The magnetization curve of a spin-(1, ½, ½, ½, ½) Heisenberg strip with five sites, one triangle, one square and one pendant spin per cell

Each cell n ∈ ℤ has spins aₙ, bₙ, cₙ, dₙ and fₙ of lengths 1, ½, ½, ½ and ½ (ħ = 1), and

H = H₀ − h Sᶻ_total, with H₀ = Σₙ [aₙ·bₙ + aₙ·cₙ + aₙ·dₙ + dₙ·aₙ₊₁ + 2 (bₙ·cₙ + cₙ·aₙ₊₁) + cₙ·fₙ].

Bound M, the ground state's Sᶻ per cell, for h ≥ 0.

Bounds on energies, M and h are rounded outwards (lower ones down, upper ones up). Widths come from the printed bounds.

Let e(h) be the ground-state energy per cell. At h = 5, the translates of

K = a₂·b₂ + a₂·c₂ + a₂·d₂ + d₁·a₂ + 2 b₂·c₂ + c₁·f₁ + 2 c₁·a₂ − 5 aᶻ₂ − 5 bᶻ₂ − 3 cᶻ₁ − 2 cᶻ₂ − 2.5 dᶻ₁ − 2.5 dᶻ₂ − 5 fᶻ₁

add up to H. The lowest sectors of K begin at −10.531 for total Sᶻ = 1 (41 states), −11.933 for 2 (22), −12.013 for 3 (7) and −11.25 for 4 (1). So e(5) ≥ −12.013.

Below, L ≤ e comes in the same way from clusters of up to nine spins, with the best added operator that cancels between translates. These are separate certificates, which are not printed, and L(5) = −11.915 improves on the bound from K. A matrix-product state with ⟨H₀⟩ ≤ ε and magnetization m (both rounded safely) gives e ≤ U = ε − hm, rounded up. Reversing all spins shows that M ≥ 0 for h > 0. A ground state at h is a trial state at h′, so (h′ − h)M ≤ U(h) − L(h′), and the best h′ on each side gives the last column. A cluster certificate proves M = 3 for h > 6.229.

h | ε | m | U | L | proved M
0 | −4.186 | 0 | −4.186 | −4.324 | within ±0.95
0.5 | −3.9973 | 1 | −4.4973 | −4.661 | 0.34 to 1.17
1 | −3.9973 | 1 | −4.9973 | −5.143 | 0.67 to 1.33
1.5 | −3.7307 | 1.201 | −5.5322 | −5.667 | 0.87 to 1.54
2 | −3.368 | 1.4084 | −6.1848 | −6.321 | 1.04 to 1.77
2.5 | −2.8534 | 1.6363 | −6.9441 | −7.065 | 1.27 to 1.98
3 | −1.8457 | 2 | −7.8457 | −7.949 | 1.56 to 2.04
3.5 | −1.8457 | 2 | −8.8457 | −8.918 | 1.79 to 2.05
4 | −1.8457 | 2 | −9.8457 | −9.901 | 1.89 to 2.07
4.5 | −1.8457 | 2 | −10.8457 | −10.9 | 1.93 to 2.14
5 | −0.929 | 2.1869 | −11.8635 | −11.915 | 1.96 to 2.51
5.5 | 0.3543 | 2.4321 | −13.0222 | −13.116 | 2.21 to 2.69
6 | 1.8286 | 2.6877 | −14.2976 | −14.365 | 2.38 to 2.91
6.5 | 3.75 | 3 | −15.75 | −15.75 | 3

The trial states stay at m ≈ 1 (1/3 of saturation) from h = 0.5 to 1, but with U − L up to 0.1637 there, M is held only loosely. The trial state at h = 0.5 has, averaged over n, ⟨aᶻₙ⟩ = 0.644, ⟨bᶻₙ⟩ = 0.423, ⟨cᶻₙ⟩ = −0.283, ⟨dᶻₙ⟩ = −0.265, ⟨fᶻₙ⟩ = 0.482, ⟨aₙ·bₙ⟩ = 0.277, ⟨aₙ·cₙ⟩ = −0.399, ⟨aₙ·dₙ⟩ = −0.694, ⟨dₙ·aₙ₊₁⟩ = −0.686, ⟨bₙ·cₙ⟩ = −0.398, ⟨cₙ·fₙ⟩ = −0.254 and ⟨cₙ·aₙ₊₁⟩ = −0.723.

The trial states stay at m ≈ 2 (2/3 of saturation) from h = 3 to 4.5, but with U − L up to 0.1033 there, M is held only loosely. The trial state at h = 3 has, averaged over n, ⟨aᶻₙ⟩ = 0.779, ⟨bᶻₙ⟩ = 0.459, ⟨cᶻₙ⟩ = −0.205, ⟨dᶻₙ⟩ = 0.475, ⟨fᶻₙ⟩ = 0.493, ⟨aₙ·bₙ⟩ = 0.370, ⟨aₙ·cₙ⟩ = −0.378, ⟨aₙ·dₙ⟩ = 0.283, ⟨dₙ·aₙ₊₁⟩ = 0.281, ⟨bₙ·cₙ⟩ = −0.286, ⟨cₙ·fₙ⟩ = −0.178 and ⟨cₙ·aₙ₊₁⟩ = −0.825.

At h = 4, the rows 3 and 5 give (−7.949 + 9.8457)/1 ≤ M ≤ (−9.8457 + 11.915)/1. That interval depends on the cluster (a run of sites in the order a₁, b₁, c₁, d₁, f₁, a₂, …) as follows.

best of up to three clusters of each length, by the sum of both L | L(3) | L(5) | M(4) | width, as a part of saturation | time
a₁…a₂ | −8.029 | −12.203 | 1.81 to 2.36 | 18% | 0.2 s
a₁…b₂ | −8.023 | −12.194 | 1.82 to 2.35 | 18% | 0.4 s
a₁…c₂ | −8.003 | −11.955 | 1.84 to 2.11 | 9.0% | 2 s
first table (up to 9 spins) | −7.949 | −11.915 | 1.89 to 2.07 | 6.0% | 11 s

The rounded table can't prove an exactly flat plateau, but it limits how wide one can be. A state of magnetization M has ⟨H₀⟩ ≥ L + hM for every row of the first table. To be a ground state it must lie at or below every trial energy, which is possible only between the fields listed here for chosen values of M.

M | ⟨H₀⟩ ≥ | lowest h | highest h
0 | −4.324 | 0 | (−3.9973 + 4.324)/1 ≤ 0.33
1 | −4.143 | (−4.143 + 4.186)/1 ≥ 0.04 | (−3.368 + 4.143)/(1.4084 − 1) ≤ 1.90
2 | −1.9 | (−1.9 + 2.8534)/(2 − 1.6363) ≥ 2.62 | (−0.929 + 1.9)/(2.1869 − 2) ≤ 5.20